Certified correlations of the spin-1 Heisenberg bond-alternating chain

Each cell n ∈ ℤ has spins aₙ and bₙ of length 1 (ħ = 1), and

H = Σₙ [−aₙ·bₙ + 0.25 bₙ·aₙ₊₁].

Bound the mean of O = (bₙ·aₙ₊₁)², averaged over n, in every ground state, and then other correlations.

Bounds are rounded outwards (lower ones down, upper ones up). Widths come from the printed bounds.

The spectrum of O runs from 1 to 4. A matrix-product state of bond dimension χ = 48 has energy at most U = −1.3211 per cell. A ground state of H is a trial state for H + tΣₙO, so if that operator's energy is at least L(t), then t⟨O⟩ ≥ L(t) − U.

For t = 0.25, that operator is the sum of the translates of

K = −0.5 a₁·b₁ − 0.5 a₂·b₂ + 0.25 b₁·a₂ + 0.25 (b₁·a₂)².

The lowest sectors of K begin at −0.781 for total spin 1, −0.824 for 2 and −0.809 for 3. The lowest is a root of 16λ³ − 24λ² − 10λ + 17. So ⟨O⟩ ≥ (−0.824 + 1.3211)/0.25 ≥ 1.988.

For t = −0.25, take

K = −0.35 a₁·b₁ − 0.65 a₂·b₂ + 0.2 b₁·a₂ + 0.05 b₂·a₃ − 0.15 (b₁·a₂)² − 0.1 (b₂·a₃)².

The lowest sectors of K begin at −1.825 for total spin 0, −2.0662 for 1 and −1.827 for 2. So ⟨O⟩ ≤ (−2.067 + 1.3211)/(−0.25) ≤ 2.984.

Averaged over translations, any state's density matrix on the consecutive sites a₁, b₁, a₂, b₂, a₃, b₃, a₄ (written a₁…a₄) has equal marginals on its first and last five spins. Minimizing the energy over all such matrices, at round values of t picked with hindsight from the optimization below, gives:

t | L(t) | ⟨O⟩
−0.2 | −1.8812 | ≤ 2.801
−0.1 | −1.5975 | ≤ 2.764
−0.05 | −1.4634 | ≤ 2.846
0.05 | −1.2102 | ≥ 2.218
0.1 | −1.0906 | ≥ 2.305
0.2 | −0.8823 | ≥ 2.194

With t optimized for each side (in places only coarsely), and shown rounded, the interval closes as follows. Each row rests on separate certificates, which are not printed. Widths are fractions of the operator's spectral range.

best cluster tried of each length, by L(0) | L(0) | best t found (lower, upper) | ⟨O⟩ | width | time
a₁b₁a₂ | −1.387 | 0.1398, −0.2888 | 2.254 to 3.324 | 36% | 0.1 s
a₁…b₂ | −1.387 | 0.1404, −0.305 | 2.255 to 3.324 | 36% | 0.2 s
a₁…a₃ | −1.351 | 0.154, −0.176 | 2.287 to 2.954 | 22% | 0.1 s
a₁…b₃ | −1.335 | 0.116, −0.1128 | 2.307 to 2.777 | 16% | 0.2 s
a₁…a₄ | −1.335 | 0.116, −0.114 | 2.307 to 2.762 | 15% | 0.8 s

Without any U, a₁…a₄ allows 1 to 4; with U = −1.24999 (χ = 1), 1.858 to 3.120; with U = −1.29 (χ = 2), 2.100 to 2.956; with U = −1.314 (χ = 4), 2.252 to 2.817; with U = −1.3194 (χ = 8), 2.293 to 2.776.

The same method bounds other means. The last two columns, from the density matrix that gives L(0) and from the trial state, are uncertified.

operator | spectral range | proved on a₁…a₄ | width | at L(0) | trial state
aₙ·bₙ | 3 | 0.939 to 1 | 2.0% | 0.981 | 0.979
bₙ·aₙ₊₁ | 3 | −1.528 to −1.288 | 8.0% | −1.414 | −1.369
(aₙ·bₙ)² | 3 | 1 to 1.015 | 0.50% | 1.000 | 1.000
(bₙ·aₙ₊₁)² | 3 | 2.307 to 2.762 | 15% | 2.532 | 2.457
aₙ·aₙ₊₁ | 3 | −1.262 to −1.100 | 5.4% | −1.193 | −1.135
aₙ·bₙ₊₁ | 3 | −1.278 to −0.953 | 11% | −1.132 | −1.049
bₙ·aₙ₊₂ | 3 | 0.773 to 1 | 7.6% | 0.980 | 0.864
aₙ·aₙ₊₂ | 3 | 0.701 to 1 | 10% | 0.970 | 0.807
aₙ·bₙ₊₂ | 3 | 0.636 to 1 | 12% | 0.980 | 0.759

These averages over n have consequences. The spins bₙ and aₙ₊₁ are entangled for at least some n, as −1.288 < −1, the limit for separable states. The spins aₙ and aₙ₊₁ are entangled for at least some n, as −1.1 < −1.